A moment bootstrap for the t–J model on the stacked Lieb lattice at n = 8/9

Spin-½ electrons move on an infinite three-dimensional lattice with sites A, B and C in each cell, and the operators c are projected so that no site is doubly occupied. Each cell's bonds, with the far end's cell offset in brackets, are of three types:
  α: A–B, A–C, B–A(1,0,0), C–A(0,1,0)
  β (between layers): A–A(0,0,1)
  γ (between layers): B–B(0,0,1), C–C(0,0,1)
Coordination numbers are 6 for A, and 4 for B and C.

  H = Σ_bonds [−t T_ij + J(S_i·S_j − (1/4) n_i n_j)],

with T_ij = Σ_σ (c†_iσ c_jσ + h.c.), n_i = n_i↑ + n_i↓ and S_i the spin at i. Here t = 1 and J = 2. There are n = 8/9 electrons per site, or 8/3 per cell, and e is the ground-state energy per site. Which families of operators raise the lower bound on e most?

Bounds on e are rounded outwards (lower ones down, upper ones up). Gaps and percentages come from the rounded bounds.

For any operators O_a, the matrix ⟨O_a† O_b⟩ is positive semidefinite. The expectation values (moments) of a ground state averaged over the symmetries of H obey this. So the least energy of all symmetric moments that do, and that have the given density, is a lower bound, which a sum of squares certifies. Sites are named by position, so B100 is site B of cell (1,0,0). The equations of motion
  [c↑(A111), H] = −[c↑(B011) + c↑(C101) + c↑(A110) + c↑(B111) + c↑(C111) + c↑(A112)] − 0.5 [n(B011) + n(C101) + n(A110) + n(B111) + n(C111) + n(A112)] c↑(A111) + ([S(B011) + S(C101) + S(A110) + S(B111) + S(C111) + S(A112)]·σ c(A111))↑ + 0.5 n(A111) [c↑(B011) + c↑(C101) + c↑(A110) + c↑(B111) + c↑(C111) + c↑(A112)] − (S(A111)·σ [c(B011) + c(C101) + c(A110) + c(B111) + c(C111) + c(A112)])↑,
  [c↑(B001), H] = −[c↑(B000) + c↑(A001) + c↑(B002) + c↑(A101)] − 0.5 [n(B000) + n(A001) + n(B002) + n(A101)] c↑(B001) + ([S(B000) + S(A001) + S(B002) + S(A101)]·σ c(B001))↑ + 0.5 n(B001) [c↑(B000) + c↑(A001) + c↑(B002) + c↑(A101)] − (S(B001)·σ [c(B000) + c(A001) + c(B002) + c(A101)])↑
suggest which O to try, with σ the Pauli matrices.

Positive density matrices on single bonds, kept throughout, give e ≥ −4.1627. At that optimum the amplitudes g = ⟨c†_i↑ c_j↑⟩ around site A have Σg² = 4 × 0.048² + 2 × 0.012² ≈ 0.010, within Pauli's limit ⟨n↑⟩(1 − ⟨n↑⟩) = 0.465 × 0.535 ≈ 0.249. Operators are taken from windows: those of radius 0 to 3, counted in bonds, around the sites A000 A001 hold 2, 12, 30 and 72 sites. Taking as O every c_i and c†_i in the largest window gains nothing at this precision. That optimum has Σg² = 4 × 0.048² + 2 × 0.009² ≈ 0.009. The site is empty, spin up or spin down with probabilities 0.070, 0.465 and 0.465, and Cauchy–Schwarz limits Σg² to 0.070 × 0.465 ≈ 0.033.

Upper bounds come from trial states. Uncorrelated sites, filled at random, have energy −224/243. A Fermi sea with one fixed spin direction on each site in a doubled cell (a net spin of 0.04 per site, densities that differ by up to 0.33 on equivalent sites) gives e ≤ −1.9418. Separate rods holding 5/7 of the bonds, in matrix-product states of bond dimension 120, give e ≤ −2.1127. Large domains of trial states with densities 1/3 and 1 give e ≤ −2.1313. A gap is the distance from a lower bound to −2.1313, relative to the energy −224/243 + 2.1313 ≈ 1.2095 gained over the uncorrelated sites.

Each round now tries every remaining family and keeps the best. One-site operators fill the window of radius 2, and the others that of radius 1, which has 15 bonds. Here a pair i, j is a bond; a triple i, j, k is any three connected sites; l is two bonds from i; ñ_i = n_i − 2/3. Adjoints and all spin components are included. The 5-site ρ is the density matrix of the sites A000 B000 A001 B001 A002. Trials above a size limit were skipped. Each entry is the rise of the rounded lower bound, in percent of the distance 2.0314 from −4.1627 to the upper bound, and 0 stands for anything under 0.05.
family | new moments at first | round 1 | round 2 | round 3 | round 4
{n_i, S_i, c†_i c_j} | 186 | 0.5 | 0.2 | 0.5 | 0
c_i c_j | 32 | 0 | 0 | 0 | 0
ñ_i c_j | 188 | 0 | 2.2 | 2.5 | 1.5
S_i c_j | 226 | 60.0 | kept | kept | kept
S_i S_j | 39 | 47.4 | 0 | 0 | 0
ñ_i ñ_j | 19 | 0 | 0 | 0 | 0
c_i c_j c_k | 424 | 0 | 0 | 0 | 0
ñ_i c_l | 345 | 0 | 0.1 | 0.6 | not tried
S_i c_l | 453 | 0 | 6.8 | kept | kept
5-site ρ | 508 | 52.1 | 5.1 | 2.5 | kept
Once S_i c_j is in, the gain from S_i c_l grows from 0% to 6.8%. Once S_i c_j is in, the gain from ñ_i c_j grows from 0% to 2.2%. Most of what S_i S_j offered in round 1 is also supplied by S_i c_j. Most of what 5-site ρ offered in round 1 is also supplied by S_i c_j.

In the ladder each row adds to those above it. The last columns are some uncertified means at one optimum. Sums and limits use their unrounded values.
added | moments | largest matrix | seconds for this solve alone | lower bound | gap | T_ij on α | S_i·S_j on α | S_i·S_j on β | T_ij on γ | S_i·S_j on γ | Σg² | its Cauchy–Schwarz limit
bonds only | 11 | 2 | <0.1 | −4.1627 | 168% | 0.192 | −0.599 | −0.679 | 0.104 | −0.613 | 0.010 | 0.033
c_i | 100 | 72 | 0.1 | −4.1627 | 168% | 0.192 | −0.599 | −0.684 | 0.051 | −0.632 | 0.009 | 0.033
S_i c_j | 326 | 102 | 0.6 | −2.9439 | 67% | 0.149 | −0.310 | −0.239 | 0.106 | −0.520 | 0.008 | 0.052
S_i c_l | 885 | 162 | 4 | −2.8056 | 56% | 0.164 | −0.259 | −0.232 | 0.132 | −0.505 | 0.008 | 0.055
5-site ρ | 1293 | 162 | 6 | −2.7543 | 52% | 0.166 | −0.255 | −0.234 | 0.134 | −0.483 | 0.008 | 0.053
ñ_i c_j | 1541 | 192 | 11 | −2.7239 | 49% | 0.141 | −0.254 | −0.236 | 0.146 | −0.478 | 0.006 | 0.047
A spin with six neighbours has Σ_j S_i·S_j ≥ −2. In the row 'c_i', site A holds a spin with probability 0.930, which allows −1.860, yet the sum is −3.763. The later rows respect this to 0.01 at that site.

From the bound −2.7239 after round 4, leaving out S_i c_j costs 0.3711; c_i costs 0.1519; S_i c_l costs 0.0899; 5-site ρ costs 0.0307; ñ_i c_j costs 0.0304.

The gap 0.5926 of the best bound splits among the terms of H by the difference of their uncertified means:
term | coefficient per site | mean in the bound | in the best trial state | part of the gap
T_ij on α bonds | −4/3 | 0.1411 | 0.0391 | 0.1360
S_i·S_j on α bonds | 8/3 | −0.2537 | −0.1567 | 0.2587
n_i n_j on α bonds | −2/3 | 0.8011 | 0.8511 | −0.0333
T_ij on β bonds | −1/3 | 0.0845 | 0.0722 | 0.0041
S_i·S_j on β bonds | 2/3 | −0.2363 | −0.2742 | −0.0253
n_i n_j on β bonds | −1/6 | 0.8238 | 0.8604 | −0.0061
T_ij on γ bonds | −2/3 | 0.1459 | 0.0608 | 0.0567
S_i·S_j on γ bonds | 4/3 | −0.4780 | −0.3166 | 0.2152
n_i n_j on γ bonds | −1/3 | 0.8031 | 0.8435 | −0.0135
These approximate parts add up to 0.5925.

Result: −2.7239 ≤ e ≤ −2.1313, a gap of 49%. The best single-domain mean-field energy found, −1.9418, is too high by 0.1895 to 0.7821.